Lowest energy at 3/2 flux quanta per cell in a square lattice with plane group p4

A spinless charge in the infinite plane has H = (−i∇ − A)² + V, with

V = 0.05 C₁ − 0.1 C₂ − 0.05 C₃
C₁ = cos x + cos y
C₂ = cos x cos y
C₃ = cos(2x − y) + cos(x + 2y)

Lengths are in units of a/2π and energies of (2πħ/a)²/2m, for a square of side a. Reciprocal vectors G = (h, j) have integer entries, and |G|² = h² + j². The field B = curl A is uniform, and B times the cell's area is 2π × 3/2. Bound the bottom E₀ of the spectrum.

Bounds are rounded outwards (lower ones down, upper ones up) unless marked ≈, and the factors exp(−X/2) and √(1 − exp(−X)) below are rounded up. Percentages come from the printed numbers.

The cell's area is 4π², so B ≈ 0.23873241, and without V the Landau levels are (2n + 1)B. Term by term V ≥ −(0.05×2 + 0.1×1 + 0.05×2) = −0.3, and subdividing the cell proves V ≥ v = −0.14. Hence E₀ ≥ B + v ≥ 0.0987. By the diamagnetic inequality, E₀ is also at least its value with no field, which plane waves put above −0.0044. To mix the two, let K = (−i∇ − A)² ≥ B and write H = 0.9K + (0.1K + V). The bracket is at least the bottom of −0.1∇² + V, which plane waves put above −0.0455. So E₀ ≥ 0.9B − 0.0455 ≥ 0.1693, better than either.

Let P project on the lowest Landau level. It turns a wave exp(iG·r) into exp(−X/2) times a unitary, with X = |G|²/2B. These are the waves of V and V²:

wave | G² | sum of coefficients' sizes ≤ | X | exp(−X/2) ≤
C₁ | 1 | 2 | 2.094 | 0.351
C₂ | 2 | 1 | 4.19 | 0.124
C₃ | 5 | 2 | 10.5 | 0.006
C₄ = cos 2x + cos 2y | 4 | 2 | 8.38 | 0.016
C₆ = cos 2x cos 2y | 8 | 1 | 16.8 | 0.001
C₇ = cos 3x + cos 3y | 9 | 2 | 18.8 | 0.001
C₈ = cos(3x + y) + cos(x − 3y) | 10 | 2 | 20.9 | 0.001
C₉ = cos(3x − y) + cos(x + 3y) | 10 | 2 | 20.9 | 0.001
C₁₀ = cos(3x − 2y) + cos(2x + 3y) | 13 | 2 | 27.2 | 0.001
C₁₁ = cos(4x − 2y) + cos(2x + 4y) | 20 | 2 | 41.9 | 0.001

So ‖PVP‖ ≤ 0.1×0.351 + 0.1×0.124 + 0.1×0.006 = 0.0481. Each wave leaks out of the level with amplitude √(1 − exp(−X)), so the squared coupling to higher levels is at most (0.1×0.937 + 0.1×0.993 + 0.1×1)² ≤ 0.08585. It's also at most ‖PV²P‖, and
V² = 0.0075 − 0.0025 C₁ − 0.0025 C₃ + 0.00125 C₄ − 0.0025 C₆ + 0.0025 C₇ + 0.0025 C₈ − 0.0025 C₉ + 0.0025 C₁₀ + 0.00125 C₁₁
makes that at most 0.0075 + 0.005×0.351 + 0.005×0.006 + 0.0025×0.016 + 0.0025×0.001 + 0.005×0.001 + 0.005×0.001 + 0.005×0.001 + 0.005×0.001 + 0.0025×0.001 ≤ 0.00935. The two blocks of H are at least B − 0.0481 ≥ 0.19063 and 3B + v ≥ 0.57619. The 2×2 matrix with that diagonal and squared coupling 0.00935 gives E₀ ≥ 0.1677, which is no improvement. From above, the level's Gaussian state damps each wave by exp(−X). Centred at (1, 1)π, where C₁ ≈ −2.00, C₂ ≈ 1.00 and C₃ ≈ −2.00, it gives E₀ ≤ 0.2250.

The unitaries for (1, 0) and (0, 1) commute up to exp(±2πi × 2/3), so they reduce to 3×3 clock and shift matrices, times phases exp(iθ₁) and exp(iθ₂). Now let P keep N levels. At each θ, Ritz's method gives an upper bound. Any E < (2N + 1)B + v is a lower one if no eigenvalue falls below it on subtracting [PV²P − (PVP)²]/[(2N + 1)B + v − E] (Schur). The best state's energy is stationary in θ, so a grid of half-spacing δ misses it by at most ½Σ|V(G)|(|h| + |j|)²δ² ≈ 0.700δ², an allowance that the lower bounds include.

N | (2N + 1)B + v | E₀ ≥ | E₀ ≤ | width/(B − E₀) | allowance for θ | time
1 | 0.58 | 0.1950 | 0.2170 | 80% | 0.00026 | 1.1 s
2 | 1.05 | 0.2069 | 0.2170 | 37% | 0.00026 | 1.5 s
4 | 2.01 | 0.2105 | 0.2122 | 6.2% | 2.9×10⁻⁵ | 2.5 s
8 | 3.92 | 0.21117 | 0.21160 | 1.6% | 3.3×10⁻⁶ | 5.0 s
20 | 9.65 | 0.2113230 | 0.2113275 | 0.016% | 3.3×10⁻⁶ | 15 s

So 0.2113230 ≤ E₀ ≤ 0.2113275, and the lattice lowers the energy by between 0.0274049 and 0.0274095. The lowest level's upper bound alone finds 79% of the proved 0.0274049. At other fields:

flux quanta | B | E₀ | B − E₀
0 | 0 | [−0.0044, −0.0043] | [0.0043, 0.0044]
1 | 0.15915 | [0.1375, 0.1376] | [0.0215, 0.0217]
3/2 | 0.23873241 | [0.2113230, 0.2113275] | [0.0274049, 0.0274095]
4 | 0.63662 | [0.5664, 0.5665] | [0.0701, 0.0703]